Three quarks of masses 5, 8 and 15 with a Coulomb strength of 0.4

In the 3D continuum (ħ = 1), with no exchange symmetry imposed, H = p₁²/10 + p₂²/16 + p₃²/30 + Σ (rᵢⱼ − 0.4/rᵢⱼ). Bound the lowest energy E at zero total momentum.

Final and intermediate bounds are rounded outwards (lower ones down, upper ones up), with their coefficients rounded in the safe direction. Gaps come from the printed numbers.

1. Sharing the kinetic energy. Each of these momenta is conjugate to its pair's separation, and is squared using p₁ + p₂ + p₃ = 0:
k₁₂ = 0.6p₁ − 0.4p₂, k₁₂² = 0.6p₁² + 0.4p₂² − 0.24p₃²
k₁₃ = 2p₁/3 − p₃/3, k₁₃² = 2p₁²/3 − 2p₂²/9 + p₃²/3
k₂₃ = 0.6p₂ − 0.4p₃, k₂₃² = −0.24p₁² + 0.6p₂² + 0.4p₃²
The kinetic energy is at least 0.0987k₁₂² + 0.0865k₁₃² + 0.0704k₂₃², term by term:
p₁²: 0.6·0.0987 + (2/3)·0.0865 − 0.24·0.0704 ≤ 0.1
p₂²: 0.4·0.0987 − (2/9)·0.0865 + 0.6·0.0704 ≤ 1/16
p₃²: −0.24·0.0987 + (1/3)·0.0865 + 0.4·0.0704 ≤ 1/30

2. The pairs. H is at least the sum of three pair Hamiltonians, each its ak² plus its potential. If φu > 0 and Q = r(h − ε)(φu)/φ ≥ 0, then h ≥ ε, by Barta's inequality. The polynomial u is the series solution of Q = 0, cut off and rounded down.
As 0.0987 ≥ 1/10.2, pair 12 is at least h/10.2, with h = −∇² − 4.08/r + 10.2r.
ε = 1.36, φ = exp(−4.4r): Q = −ru″ − (2 − 8.8r)u′ + (4.72 − 20.72r + 10.2r²)u.
Then u = 1 + 2.36r + 1.86r² gives Q ≥ 0.0272r + 2.816r² − 14.47r³ + 18.97r⁴ ≥ 0, as 14.47² ≤ 4·2.816·18.97.
As 0.0865 ≥ 1/11.6, pair 13 is at least h/11.6, with h = −∇² − 4.64/r + 11.6r.
ε = 0.40, φ = exp(−4.8r): Q = −ru″ − (2 − 9.6r)u′ + (4.96 − 23.44r + 11.6r²)u.
Then u = 1 + 2.48r + 2.11r² gives Q ≥ 0.0088r + 4.446r² − 20.70r³ + 24.47r⁴ ≥ 0, as 20.70² ≤ 4·4.446·24.47.
As 0.0704 ≥ 1/14.3, pair 23 is at least h/14.3, with h = −∇² − 5.72/r + 14.3r.
ε = −2.13, φ = exp(−5.4r): Q = −ru″ − (2 − 10.8r)u′ + (5.08 − 27.03r + 14.3r²)u.
Then u = 1 + 2.54r + 2.21r² gives Q ≥ 0.0452r + 4.606r² − 23.42r³ + 31.60r⁴ ≥ 0, as 23.42² ≤ 4·4.606·31.60.
So E ≥ 1.36/10.2 + 0.40/11.6 − 2.13/14.3 ≥ 0.018.

3. A Gaussian. Take ψ = exp(−(2r₁₂² + 3r₁₃² + 4r₂₃²)/2), and read its coefficients as conductances, with Laplacian
L = [5, −2, −3; −2, 6, −4; −3, −4, 7].
With node 3 grounded, its inverse is [6, 2; 2, 5]/26.
The resistances Rᵢⱼ are 7 (12), 6 (13) and 5 (23), over 26. Each component of rᵢⱼ has the variance Rᵢⱼ/2, so ⟨r⟩ = 2√(R/π) and ⟨1/r⟩ = 2/√(πR), while ⟨pᵢ²⟩ = 3Lᵢᵢ/2. The kinetic energy is (3/4)(5/5 + 6/8 + 7/15) = 1.6625, Σ⟨1/r⟩ = 2√(26/π)·(1/√7 + 1/√6 + 1/√5) ≥ 7.0966, and Σ⟨r⟩ = 2(√7 + √6 + √5)/√(26π) ≤ 1.6224.

4. The upper bound. Stretching that state by t gives ⟨H⟩ ≤ 1.6625/t² + 1.6224t − 2.8386/t. At t = 0.84, E ≤ 0.340.

Result: 0.018 ≤ E ≤ 0.340. The gap is 13.6% of the trial state's kinetic energy, 1.6625/0.84² ≈ 2.36. Exact pair levels, which guided each ε, would give 0.090, and a basis of Gaussians gives 0.175 (both uncertified).

Second case. With no exchange symmetry imposed, H = p₁²/10 + p₂²/16 + p₃²/30 + Σ (rᵢⱼ − 0.6/rᵢⱼ).

1. Sharing the kinetic energy.
k₁₂ = 0.6p₁ − 0.4p₂, k₁₂² = 0.6p₁² + 0.4p₂² − 0.24p₃²
k₁₃ = 0.7p₁ − 0.3p₃, k₁₃² = 0.7p₁² − 0.21p₂² + 0.3p₃²
k₂₃ = 0.6p₂ − 0.4p₃, k₂₃² = −0.24p₁² + 0.6p₂² + 0.4p₃²
The kinetic energy is at least 0.093k₁₂² + 0.0881k₁₃² + 0.073k₂₃², term by term:
p₁²: 0.6·0.093 + 0.7·0.0881 − 0.24·0.073 ≤ 0.1
p₂²: 0.4·0.093 − 0.21·0.0881 + 0.6·0.073 ≤ 1/16
p₃²: −0.24·0.093 + 0.3·0.0881 + 0.4·0.073 ≤ 1/30

2. The pairs.
As 0.093 ≥ 1/10.8, pair 12 is at least h/10.8, with h = −∇² − 6.48/r + 10.8r.
ε = −6.14, φ = exp(−5.4r): Q = −ru″ − (2 − 10.8r)u′ + (4.32 − 23.02r + 10.8r²)u.
Then u = 1 + 2.16r + 1.606r² gives Q ≥ 0.0032r + 2.7043r² − 13.643r³ + 17.344r⁴ ≥ 0, as 13.643² ≤ 4·2.7043·17.344.
As 0.0881 ≥ 1/11.4, pair 13 is at least h/11.4, with h = −∇² − 6.84/r + 11.4r.
ε = −7.31, φ = exp(−5.6r): Q = −ru″ − (2 − 11.2r)u′ + (4.36 − 24.05r + 11.4r²)u.
Then u = 1 + 2.18r + 1.64r² gives Q ≥ 0.0308r + 2.857r² − 14.59r³ + 18.69r⁴ ≥ 0, as 14.59² ≤ 4·2.857·18.69.
As 0.073 ≥ 1/13.7, pair 23 is at least h/13.7, with h = −∇² − 8.22/r + 13.7r.
ε = −12.37, φ = exp(−6.3r): Q = −ru″ − (2 − 12.6r)u′ + (4.38 − 27.32r + 13.7r²)u.
Then u = 1 + 2.19r + 1.644r² gives Q ≥ 0.0022r + 2.4987r² − 14.912r³ + 22.522r⁴ ≥ 0, as 14.912² ≤ 4·2.4987·22.522.
So E ≥ −6.14/10.8 − 7.31/11.4 − 12.37/13.7 ≥ −2.113.

3. A Gaussian. Take ψ = exp(−(2r₁₂² + 3r₁₃² + 5r₂₃²)/2), and read its coefficients as conductances, with Laplacian
L = [5, −2, −3; −2, 7, −5; −3, −5, 8].
With node 3 grounded, its inverse is [7, 2; 2, 5]/31.
The resistances Rᵢⱼ are 8 (12), 7 (13) and 5 (23), over 31. The kinetic energy is (3/4)(5/5 + 7/8 + 8/15) = 1.80625, Σ⟨1/r⟩ = 2√(31/π)·(1/√8 + 1/√7 + 1/√5) ≥ 7.4054, and Σ⟨r⟩ = 2(√8 + √7 + √5)/√(31π) ≤ 1.5626.

4. The upper bound. Stretching that state by t gives ⟨H⟩ ≤ 1.8063/t² + 1.5626t − 4.4432/t. At t = 0.7, E ≤ −1.567.

Result: −2.113 ≤ E ≤ −1.567. The gap is 14.8% of the trial state's kinetic energy, 1.80625/0.7² ≈ 3.69. Exact pair levels would give −2.079, and a basis of Gaussians gives −1.916 (both uncertified).